Ground-state bootstrap of three capacitively coupled Josephson junctions

Superconducting islands 1, 2 and 3 and the ground, 0, are joined by the junctions 1–0, 2–0 and 3–0. A junction of the default area, 1, has capacitance C and Josephson energy 10, in units of e²/2C. A further capacitance C joins each of 1–2 and 2–3. H = 4nᵀc⁻¹n + V, where c is the capacitance matrix in units of C, nⱼ = −i ∂/∂φⱼ counts Cooper pairs, with no cut-off, and
  V = −10 cos φ₁ − 10 cos φ₂ − 10 cos φ₃.
Bound the ground energy E₀ on both sides.

Bounds, including derived ones, are rounded outwards (lower ones down, upper ones up). Gaps and growth factors come from the printed numbers.

Here c = [2, −1, 0; −1, 3, −1; 0, −1, 2], so the charging energy is 2.5n₁² + 2n₁n₂ + n₁n₃ + 2n₂² + 2n₂n₃ + 2.5n₃². The ground state is invariant under (φ₁, φ₂, φ₃) → (−φ₁, −φ₂, −φ₃) and (φ₁, φ₃) → (φ₃, φ₁). For an angle θ, write i[H, θ] = 2κm with [θ, m] = i, and V′ = i[m, V]. The stationarity of m sin tθ is the recursion 2κt⟨m cos tθ m⟩ = ⟨V′ sin tθ⟩ − ½κt³⟨cos tθ⟩. For instance, at t = 1:
  θ = φ₁: κ = 2.5, m = n₁ + 0.4n₂ + 0.2n₃, V′ = 10 sin φ₁ + 4 sin φ₂ + 2 sin φ₃
    ⟨m cos θ m⟩ = 1 − 0.25⟨cos φ₁⟩ − ⟨cos 2φ₁⟩ − 0.4⟨cos(φ₁ + φ₂)⟩ − 0.2⟨cos(φ₁ + φ₃)⟩ + 0.2⟨cos(φ₁ − φ₃)⟩ + 0.4⟨cos(φ₁ − φ₂)⟩
  θ = φ₂: κ = 2, m = 0.5n₁ + n₂ + 0.5n₃, V′ = 5 sin φ₁ + 10 sin φ₂ + 5 sin φ₃
    ⟨m cos θ m⟩ = 1.25 − 0.25⟨cos φ₂⟩ − 0.625⟨cos(φ₁ + φ₂)⟩ + 0.625⟨cos(φ₁ − φ₂)⟩ − 1.25⟨cos 2φ₂⟩ − 0.625⟨cos(φ₂ + φ₃)⟩ + 0.625⟨cos(φ₂ − φ₃)⟩

For a real periodic F, H is the local energy ε = (H exp F)/exp F plus a positive form in the operators ∂ⱼ − ∂ⱼF. Take
  F = 1.1 cos φ₁ + cos φ₂ + 1.1 cos φ₃
  ∂₁F = −1.1 sin φ₁
  ∂₂F = −sin φ₂
  ∂₃F = −1.1 sin φ₃
  ε = −4.025 − 7.25 cos φ₁ − 8 cos φ₂ − 7.25 cos φ₃ + 1.5125 cos 2φ₁ + 1.1 cos(φ₁ + φ₂) + 0.605 cos(φ₁ + φ₃) − 0.605 cos(φ₁ − φ₃) − 1.1 cos(φ₁ − φ₂) + cos 2φ₂ + 1.1 cos(φ₂ + φ₃) − 1.1 cos(φ₂ − φ₃) + 1.5125 cos 2φ₃
A sum of squares proves ε ≥ −23, so E₀ ≥ −23. With more harmonics,
  F = 1.31 cos φ₁ + 1.03 cos φ₂ + 1.49 cos φ₃ − 0.06 cos 2φ₁ + 0.36 cos(φ₁ − φ₂) − 0.1 cos 2φ₃
  ε = −6.21115 − 6.7028 cos φ₁ − 8.6474 cos φ₂ − 5.53 cos φ₃ + 1.545125 cos 2φ₁ + 1.4141 cos(φ₁ + φ₂) + 0.97595 cos(φ₁ + φ₃) − 0.97595 cos(φ₁ − φ₃) − 0.4493 cos(φ₁ − φ₂) + 1.0609 cos 2φ₂ + 1.5347 cos(φ₂ + φ₃) − 1.5347 cos(φ₂ − φ₃) + 1.775125 cos 2φ₃ − 0.393 cos 3φ₁ − 0.1236 cos(2φ₁ + φ₂) − 0.0894 cos(2φ₁ + φ₃) + 0.0894 cos(2φ₁ − φ₃) + 0.831 cos(2φ₁ − φ₂) − 0.131 cos(φ₁ + 2φ₃) + 0.131 cos(φ₁ − 2φ₃) − 0.2682 cos(φ₁ − φ₂ + φ₃) + 0.2682 cos(φ₁ − φ₂ − φ₃) + 0.3708 cos(φ₁ − 2φ₂) − 0.206 cos(φ₂ + 2φ₃) + 0.206 cos(φ₂ − 2φ₃) − 0.745 cos 3φ₃ + 0.018 cos 4φ₁ − 0.0648 cos(3φ₁ − φ₂) + 0.012 cos(2φ₁ + 2φ₃) − 0.012 cos(2φ₁ − 2φ₃) + 0.162 cos(2φ₁ − 2φ₂) + 0.036 cos(φ₁ − φ₂ + 2φ₃) − 0.036 cos(φ₁ − φ₂ − 2φ₃) + 0.05 cos 4φ₃
Now ε ≥ −21.8, so E₀ ≥ −21.8.

At level L, an operator O combines products of up to L of V's exponentials, and of up to L − 1 with one nⱼ. Every state has ⟨O†O⟩ ≥ 0, and the ground state is stationary and has ⟨O†[H, O]⟩ ≥ 0 too. The least and greatest ⟨H⟩ that they allow bound E₀, by exactly checked semidefinite duals. The gap is from the lower bound to the best trial energy, relative to the zero-point energy, E₀ − min V ≈ 9.44.

L | operators | lower, from ⟨O†O⟩ alone | lower | upper | gap | seconds
1 | 10 | −21.32 | −21.21 | none | 0.069 | 0.1
2 | 46 | −20.593 | −20.5665 | −18.46 | 0.0010 | 0.9
3 | 138 | −20.5620 | −20.55721 | −20.470 | 5.5×10⁻⁵ | 30

Trial states give E₀ ≤ −20.22 (a product state) and E₀ ≤ −20.55669 (all |nⱼ| ≤ 9). With constraints left out at level 2:

restriction | lower | distance from the best trial energy grows by
only multiples of one term's angle | −20.569 | ×1.3
⟨O†[H, O]⟩ ≥ 0 only at level 1, stationarity kept | −20.592 | ×3.6
no product of two exponentials | −20.618 | ×6.2
no new operator uses φ₁ or φ₃ | −20.99 | ×44
no new operator uses φ₂ | −20.73 | ×18

The constraints bound other means too. The last two columns are uncertified.

mean of | certified at level 2, with ⟨H⟩ ≤ the trial energy | an optimum of ⟨O†O⟩ ≥ 0 at level 1 | product state
cos φ₁ | [0.8263, 0.8284] | 0.83 | 0.82
cos φ₂ | [0.8487, 0.8512] | 0.85 | 0.84
n₁² | [0.6919, 0.7020] | 0.58 | 0.64
n₁n₂ | [−0.1755, −0.1668] | −0.14 | 0 within 10⁻⁴

O = 0.5 sin φ₁ − sin φ₂ + 0.5 sin φ₃ has zero mean, ⟨O[H, O]⟩ ≤ 1.208 and ⟨O²⟩ ≥ 0.264, so E₁ − E₀ ≤ 4.576 (diagonalization gives 4.091). The harmonic approximation min V + ½Σω, with min V ≈ −30 and ω ≈ 4.47, 6.32, 8.94, gives −20.135, which is provably too high.